A ground-state bootstrap for a spin-½ chain with YY, X and Z terms

Each site n ∈ ℤ has a spin ½, with Pauli matrices Xₙ, Yₙ, Zₙ, and

H = Σₙ [YₙYₙ₊₁ − 0.75 Xₙ + 0.25 Zₙ].

Without a trial state, bound ⟨YₙYₙ₊₁⟩ and the energy per site, e, in every translation-invariant ground state.

Bounds are rounded outwards (lower ones down, upper ones up). Widths and percentages come from the printed bounds.

A ground state is stationary and no local operator A can lower its energy, so ⟨[H, A]⟩ = 0 and ⟨A†[H, A]⟩ ≥ 0. Here

[H, Xₙ] = 2i(0.25Yₙ − Yₙ₋₁Zₙ − ZₙYₙ₊₁),
[H, Yₙ] = 2i(−0.25Xₙ − 0.75Zₙ),
[H, Zₙ] = 2i(0.75Yₙ + Yₙ₋₁Xₙ + XₙYₙ₊₁).

A semidefinite program over locally translation-invariant density matrices on three spins gives only ⟨YₙYₙ₊₁⟩ ≥ −1. Each line adds one equation, or the real part of one inequality, rescaled and with its strings translated to the origin. It was picked for its gain and brevity, from up to 12 violated ones tried at that step. Its value at the previous optimum and the program's new bound follow. Any last steps that gained almost nothing are left out.
- A = 3Y₁ + iZ₁: ⟨30X₁ − 9Z₁ − 8Y₁Y₂⟩ ≥ 18 (was 8.00), and now ⟨YₙYₙ₊₁⟩ ≥ −0.906.
- A = Z₁Y₂: ⟨4X₁ + 3Y₁Y₂ − Z₁X₂ − 3Z₁Z₂ + 4Y₁X₂Y₃⟩ = 0 (was −1.19), and now ⟨YₙYₙ₊₁⟩ ≥ −0.877.
- A = X₁Y₂: ⟨4Z₁ + X₁X₂ + 3X₁Z₂ − Y₁Y₂ + 4Y₁Z₂Y₃⟩ = 0 (was 0.47), and now ⟨YₙYₙ₊₁⟩ ≥ −0.874.

Starting afresh from ⟨YₙYₙ₊₁⟩ ≤ 1:
- A = 2X₁ + iZ₁Y₂: ⟨6X₁ − 5Z₁ − 40Y₁Y₂ − 16Y₁Y₃⟩ ≥ 16 (was −56.00), and now ⟨YₙYₙ₊₁⟩ ≤ 0.040.
- A = X₁X₂ + Y₁Y₂ + Z₁Z₂: ⟨Y₁Y₂ − Y₁Y₃⟩ ≤ 0 (was 0.90), and now ⟨YₙYₙ₊₁⟩ ≤ −0.150.
- A = Y₁: ⟨X₁ + 3Z₁⟩ = 0 (was −1.12), and now ⟨YₙYₙ₊₁⟩ ≤ −0.159.
- A = Y₁Z₂: ⟨4X₁ − X₁Z₂ + 3Y₁Y₂ − 3Z₁Z₂ + 4Y₁X₂Y₃⟩ = 0 (was 1.89), and now ⟨YₙYₙ₊₁⟩ ≤ −0.178.

Starting afresh from e ≤ 1.206:
- A = 2X₁ + Y₁Y₂ + 2iZ₁Y₂: ⟨19X₁ − 5Z₁ − 6X₁X₂ + 2X₁Z₂ − 35Y₁Y₂ + Z₁X₂ + 3Z₁Z₂ − 16Y₁Y₃ + 4Y₁X₂Y₃⟩ ≥ 22 (was −55.65), and now e ≤ −0.351.
- A = X₁Y₂ + 2iX₁Z₂ − iZ₁X₂: ⟨22X₁ − 7Z₁ − X₁Z₂ − 45Y₁Y₂ + 4Z₁X₂ + 3Z₁Z₂ + 32Y₁Y₃ − 4Y₁X₂Y₃ + 16Y₁Y₂X₃⟩ ≥ 12 (was −18.24), and now e ≤ −0.536.
- A = 2Y₁ + iZ₁: ⟨15X₁ − 4Z₁ − 8Y₁Y₂⟩ ≥ 12 (was 5.66), and now e ≤ −0.707.

The state may be averaged over complex conjugation and over the Pauli strings that commute with H, which settles many equations. With the remaining ones that fit the window (for single strings A within it), and the inequalities of all A on k adjacent spins, the bounds are as follows. Widths are those of e, relative to the estimate |e| ≈ 1.16365 from the trial state below.

spins | k | equations | ⟨YₙYₙ₊₁⟩ | e | width / |e| | time
3 | 2 | 6 | −0.847 to −0.244 | −1.206 to −0.923 | 24% | 0.07 s
4 | 3 | 28 | −0.826 to −0.392 | −1.185 to −1.032 | 13% | 0.6 s
5 | 3 | 120 | −0.822 to −0.468 | −1.175 to −1.066 | 9.4% | 2 s
6 | 3 | 496 | −0.821 to −0.519 | −1.171 to −1.086 | 7.3% | 44 s

A matrix-product state of bond dimension 32 has ⟨YₙYₙ₊₁⟩ = −0.8179 and proves e ≤ −1.16365. On five spins:

conditions | ⟨YₙYₙ₊₁⟩
equations only | −0.869 to 0.869
equations, k = 1 | −0.847 to −0.313
equations, k = 2 | −0.834 to −0.403
equations, k = 3 | −0.822 to −0.468
e ≤ −1.16365 only | −0.882 to −0.671
equations, k = 3, e ≤ −1.16365 | −0.822 to −0.750

The interval from commutators, of width 0.354, is 1.7 times wider than the one from the trial energy, of width 0.211. On five spins positivity alone gives e ≥ −1.175, and commutators add nothing to these digits. Without a trial state, the best bounds are −0.821 ≤ ⟨YₙYₙ₊₁⟩ ≤ −0.519 and −1.171 ≤ e ≤ −1.086. They come from the first table's row for six spins. The programs' certificates are not printed.